A particle in a polyomino of 19 squares

· · · A · · · ·
B · · C · D E F
G H I J K L · ·
M N · O P Q R ·
· · · · · · S ·

A to S are unit squares. Bound the lowest eigenvalue λ of the continuum −∇² in the lettered region, with ψ = 0 on its walls. Is the five-point finite-difference eigenvalue a bound here?

Bounds are rounded outwards (lower ones down, upper ones up). Gaps and percentages come from the printed bounds.

Enlarging the region lowers λ, so the enclosing 8×5 box gives λ ≥ π²(1/64 + 1/25) ≥ 0.5489. Rounding it into a disc of the same area 19 also lowers it (Faber–Krahn), so λ ≥ 2.4048²π/19 ≥ 0.9562. Along a wall-to-wall chord of length ℓ, the kinetic energy is at least π²/ℓ² per unit probability. Summed over the axis-parallel chords through a point, 1/ℓ² is 1/36 + 1/16 = 13/144 in J; 1/16 + 1/16 = 1/8 in O; 1/36 + 1/9 = 5/36 in G and L; 1/16 + 1/9 = 25/144 in Q; 1/9 + 1/9 = 2/9 in D; 1/36 + 1/4 = 5/18 in H and K; and no less in A, B, C, E, F, I, M, N, P, R and S. So λ ≥ 13π²/144 ≥ 0.8910.

The inscribed 3×2 rectangle JKLOPQ gives λ ≤ 13π²/36 ≤ 3.565. A better trial state mixes the normalized ground states of four rectangles, each extended by zero: u₁ on JKLOPQ (3×2, level 3.565), u₂ on GHIJKL (6×1, level 10.15), u₃ on ACJO (1×4, level 10.49) and u₄ on DLQ (1×3, level 10.97). Where they overlap, (∫uᵢuⱼ, ∫∇uᵢ·∇uⱼ) is (0.360, 0.988) for u₁u₂; (0.214, 0.369) for u₁u₃; (0.290, 0.637) for u₁u₄; (0.289, 0.258) for u₂u₃; (0.0957, 0.132) for u₂u₄. These are rounded to the safe side, and ψ = 50u₁ + 3u₂ + 3u₃ + 3u₄ has ∫ψ² ≥ 2793.1246 and ∫|∇ψ|² ≤ 9802.21, so λ ≤ 3.510.

Hersch's method gives each shared edge its own number p, and adds p∫ψ² over that edge to the energy on one side and −p∫ψ² on the other, which changes nothing in total. Each square then separates into intervals with these Robin coefficients at their ends (∞ at walls), and λ is at least the lowest square's level. The table gives each interval's two coefficients and its ground state, with rounded constants and coordinates measured within the square, and adds up the exact levels, each rounded down.

square | x ends: ground state | y ends: ground state | level ≥
A | (∞, ∞): sin(πx) | (−2.64, ∞): sinh(2.61(1−y)) | 9.86 − 6.83 = 3.03
B | (∞, ∞): sin(πx) | (−2.64, ∞): sinh(2.61(1−y)) | 9.86 − 6.83 = 3.03
C | (∞, ∞): sin(πx) | (−2.61, 2.64): sinh(2.61(1−y) + 2.6) | 9.86 − 6.82 = 3.04
D | (∞, 2.61): sin(2.40x) | (−1.77, ∞): sinh(1.64(1−y)) | 5.75 − 2.70 = 3.05
E | (−2.61, 2.64): sinh(2.61(1−x) + 2.6) | (∞, ∞): sin(πy) | −6.82 + 9.86 = 3.04
F | (−2.64, ∞): sinh(2.61(1−x)) | (∞, ∞): sin(πy) | −6.83 + 9.86 = 3.03
G | (∞, −0.28): sin(1.37x) | (−0.11, 2.64): sin(1.08(1−y) + 0.39) | 1.87 + 1.16 = 3.03
H | (0.28, −1.07): cosh(1.20x + 0.24) | (1.29, ∞): sin(2.12(1−y)) | −1.44 + 4.48 = 3.04
I | (1.07, −2.6): cosh(2.61x + 0.44) | (∞, ∞): sin(πy) | −6.83 + 9.86 = 3.03
J | (2.6, −0.11): sin(1.08x + 0.39) | (0.4, 2.61): sin(1.37(1−y) + 0.48) | 1.15 + 1.87 = 3.02
K | (0.11, 0.13): cos(0.485x − 0.22) | (0.17, ∞): sin(1.67(1−y)) | 0.23 + 2.79 = 3.02
L | (−0.13, ∞): sin(1.48(1−x)) | (−0.17, 1.77): sin(0.911(1−y) + 0.48) | 2.20 + 0.82 = 3.02
M | (∞, −0.88): sin(0.593x) | (∞, 0.11): sin(1.64y) | 0.35 + 2.68 = 3.03
N | (0.88, ∞): sin(1.99(1−x)) | (∞, −1.29): sinh(0.960y) | 3.95 − 0.93 = 3.02
O | (∞, −0.47): sin(1.20x) | (∞, −0.4): sin(1.26y) | 1.43 + 1.59 = 3.02
P | (0.47, 0.52): cos(0.956x − 0.46) | (∞, −0.17): sin(1.45y) | 0.91 + 2.11 = 3.02
Q | (−0.52, 1.78): sin(0.484(1−x) + 0.27) | (∞, 0.17): sin(1.67y) | 0.23 + 2.79 = 3.02
R | (−1.78, ∞): sinh(1.65(1−x)) | (2.64, ∞): sin(2.40(1−y)) | −2.74 + 5.77 = 3.03
S | (∞, ∞): sin(πx) | (∞, −2.64): sinh(2.61y) | 9.86 − 6.83 = 3.03

Hence λ ≥ 3.02, set by J, K, L, N, O, P and Q. Subdividing tightens this. Each row below uses the optimal p on its grid for the lower bound, and Rayleigh–Ritz with piecewise biquadratic functions for the upper one. Graded parts grow as 1:3:5:… from both ends.

parts per side | numbers p | functions | lower | upper | gap/upper | time
1 | 21 | 43 | 3.03 | 3.31 | 8.5% | 8 ms
2 equal | 118 | 237 | 3.11 | 3.27 | 4.9% | 30 ms
4 equal | 540 | 1081 | 3.182 | 3.251 | 2.1% | 60 ms
8 equal | 2296 | 4593 | 3.215 | 3.246 | 0.96% | 0.2 s
8 graded | 2296 | 4593 | 3.228 | 3.244 | 0.49% | 0.2 s
16 graded | 9456 | 18913 | 3.2384 | 3.2426 | 0.13% | 1.3 s

The certificate's 3.02 closes 90% of the gap between Faber–Krahn's 0.9562 and the upper bound 3.2426.

On a box, the five-point Laplacian always underestimates λ. On this region it gives, in floating point:

spacing | inner points | eigenvalue | verdict
1/2 | 43 | 3.2706 | too high
1/3 | 121 | 3.2893 | too high
1/4 | 237 | 3.2853 | too high
1/6 | 583 | 3.2741 | too high
1/8 | 1081 | 3.2664 | too high
1/12 | 2533 | 3.2579 | too high
1/16 | 4593 | 3.2536 | too high
1/24 | 10537 | 3.2493 | too high

So it is not a lower bound here.